A lower bound from overlapping impurity models for a C₂₄H₁₄ anion with one pentagon, four hexagons and one heptagon in the Hubbard model

The neutral parent is C₂₄H₁₄, with the SMILES C1=CC=C2C(=C1)C=C1C=C3C=C4C=CC=CC4=C4C=CC=C2C1=C34. Its 24 carbons, numbered in that order, have one π orbital each, and the 29 bonds are 1–2–3–4–5–6, 7–8–…–24, 1–6, 4–22, 5–7, 8–23, 10–24, 12–17 and 18–24. The Hamiltonian is H = −t Σ hᵢⱼ + U Σ nᵢ↑nᵢ↓, where hᵢⱼ = Σσ (c†ᵢσ cⱼσ + h.c.) hops along a bond. Here t = 1 and U = 2, so energies are in units of t.

We bound E₀, the lowest energy of this finite lattice model with 25 π electrons, by writing H as small impurity models plus free electrons.

Bounds are rounded outwards (lower ones down, upper ones up). Gaps and their percentages come from the printed numbers.

The Hückel levels are −2.613, −2.310, −2, −1.821, −1.570, −1.414, −1.247, −1.147, −0.875, −0.860, −0.794, −0.073, 0.183, 0.445, 0.800, 1.117, 1.160, 1.163, 1.414, 1.802, 1.854, 1.908, 2.394 and 2.483, so 25 free electrons leave an open shell, with one in the orbital at 0.183. The best determinant found gives −20.329 and a matrix-product state of bond dimension 320 gives E₀ ≤ −21.725. The difference, 1.396, serves as the correlation energy.

Let P be the spin-summed density matrix of free electrons at a temperature τ. For τ = 0.5, the best of seven tried for single atoms, the chemical potential is 0.12 and the occupations, each rounded from its full value, are 1.99, 1.98, 1.97, 1.96, 1.93, 1.91, 1.88, 1.85, 1.76, 1.75, 1.72, 1.19, 0.94, 0.69, 0.41, 0.24, 0.22 (×2), 0.14, 0.07, 0.06, 0.05 and 0.02 (×2). In P, atom i is tied to just one other orbital, its bath fᵢ ∝ Σ Pᵢⱼcⱼ over j ≠ i. Since 2n↑n↓ = (n − 1)² + (n − 1), we take from H, for each atom, the two-orbital piece (nᵢ − 1)² − vΣσ(c†ᵢσfᵢσ + h.c.) + a(nᵢ − 1) + b(Σσ f†ᵢσfᵢσ − 1), with fᵢ normalized. What remains has no interaction, and the lowest energies of all the parts add up to a lower bound, although the fᵢ overlap. A piece's lowest energy is taken over all electron numbers. Below, fᵢ is row i of 100P, rounded and without its smallest entries, for the first of the equivalent atoms; v, a and b are tuned; and the slack is the piece's mean in the symmetry-averaged trial state less its bound.

atoms | fᵢ ∝ | v | a | b | energy ≥ | slack
1, 14 | 58c₆ + 56c₂ − 15c₄ − 7c₇ + 3c₂₁ + 3c₂₃ | 0.5 | −0.29 | −0.23 | −0.6187 | 0.052
2, 15 | 58c₃ + 56c₁ − 15c₅ − 6c₂₂ + 4c₈ | 0.44 | −0.41 | −0.34 | −0.5152 | 0.062
3, 16 | 58c₂ + 52c₄ − 17c₆ − 7c₂₁ − 5c₂₃ − 4c₇ | 0.47 | −0.34 | −0.24 | −0.5665 | 0.059
4, 17 | 52c₃ + 46c₅ + 46c₂₂ − 15c₁ − 11c₈ − 7c₂₀ − 5c₂₄ | 0.5 | −0.45 | −0.38 | −0.6189 | 0.071
5, 12 | 52c₇ + 51c₆ + 46c₄ − 15c₂ − 11c₂₃ − 6c₉ − 5c₂₁ | 0.62 | −0.35 | −0.31 | −0.8373 | 0.057
6, 13 | 58c₁ + 51c₅ − 17c₃ − 6c₈ − 3c₂₂ | 0.42 | −0.38 | −0.32 | −0.4804 | 0.068
7, 11 | 52c₅ + 51c₈ − 12c₂₂ − 7c₁ − 7c₁₀ − 4c₃ − 4c₂₄ | 0.39 | −0.49 | −0.27 | −0.4344 | 0.104
8, 10 | 51c₇ + 51c₉ + 46c₂₃ − 11c₄ − 8c₂₄ − 7c₁₀ − 7c₁₁ − 6c₆ − 5c₁₈ − 5c₂₁ + 4c₂ | 0.61 | −0.31 | −0.15 | −0.8229 | 0.069
9 | 51c₈ + 51c₁₀ − 8c₂₃ − 8c₂₄ − 6c₅ − 6c₁₂ − 4c₁₈ − 4c₂₂ | 0.37 | −0.51 | −0.19 | −0.4096 | 0.092
18, 22 | 51c₁₉ + 47c₂₄ + 46c₁₇ − 12c₁₁ − 8c₂₁ − 6c₁₅ − 5c₈ − 5c₂₂ − 4c₉ − 3c₁₃ | 0.49 | −0.42 | −0.31 | −0.6023 | 0.097
19, 21 | 56c₂₀ + 51c₁₈ − 8c₂₂ − 7c₁₆ − 6c₂₃ − 5c₁₀ − 5c₁₂ + 3c₁₄ | 0.41 | −0.47 | −0.29 | −0.4658 | 0.113
20 | 56c₁₉ + 56c₂₁ − 7c₄ − 7c₁₇ − 7c₂₃ − 7c₂₄ | 0.48 | −0.44 | −0.29 | −0.5863 | 0.089
23, 24 | 47c₂₂ + 47c₂₄ + 46c₈ − 11c₅ − 8c₉ − 8c₁₀ − 7c₂₀ − 6c₁₉ − 5c₃ − 5c₁₇ − 4c₁₁ + 3c₁ | 0.48 | −0.43 | −0.29 | −0.5858 | 0.107

The 24 pieces add up to at least −14.0923. H's one-body matrix less theirs has eigenvalues e = −0.776, −0.279, −0.097, 0.107, 0.229, 0.375, 0.454, 0.463, 0.483, 0.484 (twice), 0.485, 0.486 (twice), 0.635, 0.849, 0.856, 0.890, 1.108, 1.397, 1.537, 1.547, 2.044 and 2.123, and the remainder is Σ e(n − 1) over those orbitals, plus (U/2)(25 − 24) = 1. With 25 electrons Σ e(n − 1) is at least −11.060, so E₀ ≥ 1 − 11.06 − 14.0923 = −24.1523. The 24 pieces' slacks add up to 1.899, which is 78% of the 2.4273 between this and the upper bound.

With P unrounded, τ sets how far the baths reach. A piece can also be a bond with its baths (orthogonalized to it and each other), any one-body terms and tuned shares of U. Each bound is found and verified in about 0.6 s for atoms and 3.4 s for bonds, and gaps are shares of the correlation energy.

τ | neighbours' share of Σ Pᵢⱼ², i ≠ j | E₀ ≥ from 24 atoms | gap | E₀ ≥ from 29 bonds | gap
0.1 | 86% | −24.778 | 219% | −23.433 | 122%
0.2 | 89% | −24.501 | 199% | −23.231 | 108%
0.3 | 91% | −24.345 | 188% | −23.129 | 101%
0.5 | 95% | −24.209 | 178% | −22.977 | 90%
0.7 | 97% | −24.287 | 184% | −22.958 | 88%
1 | 99% | −24.511 | 200% | −23.043 | 94%
2 | 99.9% | −24.912 | 228% | −23.225 | 107%

Without baths, the bounds and gaps are −31.256 (683%) for atoms, −28.951 (518%) for bonds, −26.013 (307%) for triples and −24.125 (172%) for connected sets of four. At best, −22.958 ≤ E₀ ≤ −21.725. At other U, the best of those temperatures give:

U | best determinant | E₀ ≤ | τ | E₀ ≥ from atoms | gap | τ | E₀ ≥ from bonds | gap
1 | −26.763 | −27.111 | 0.3 | −28.258 | 330% | 0.1 | −27.719 | 175%
4 | −10.271 | −13.252 | 1 | −17.699 | 149% | 1 | −15.248 | 67%
8 | −0.164 | −2.946 | 2 | −8.490 | 199% | 2 | −5.673 | 98%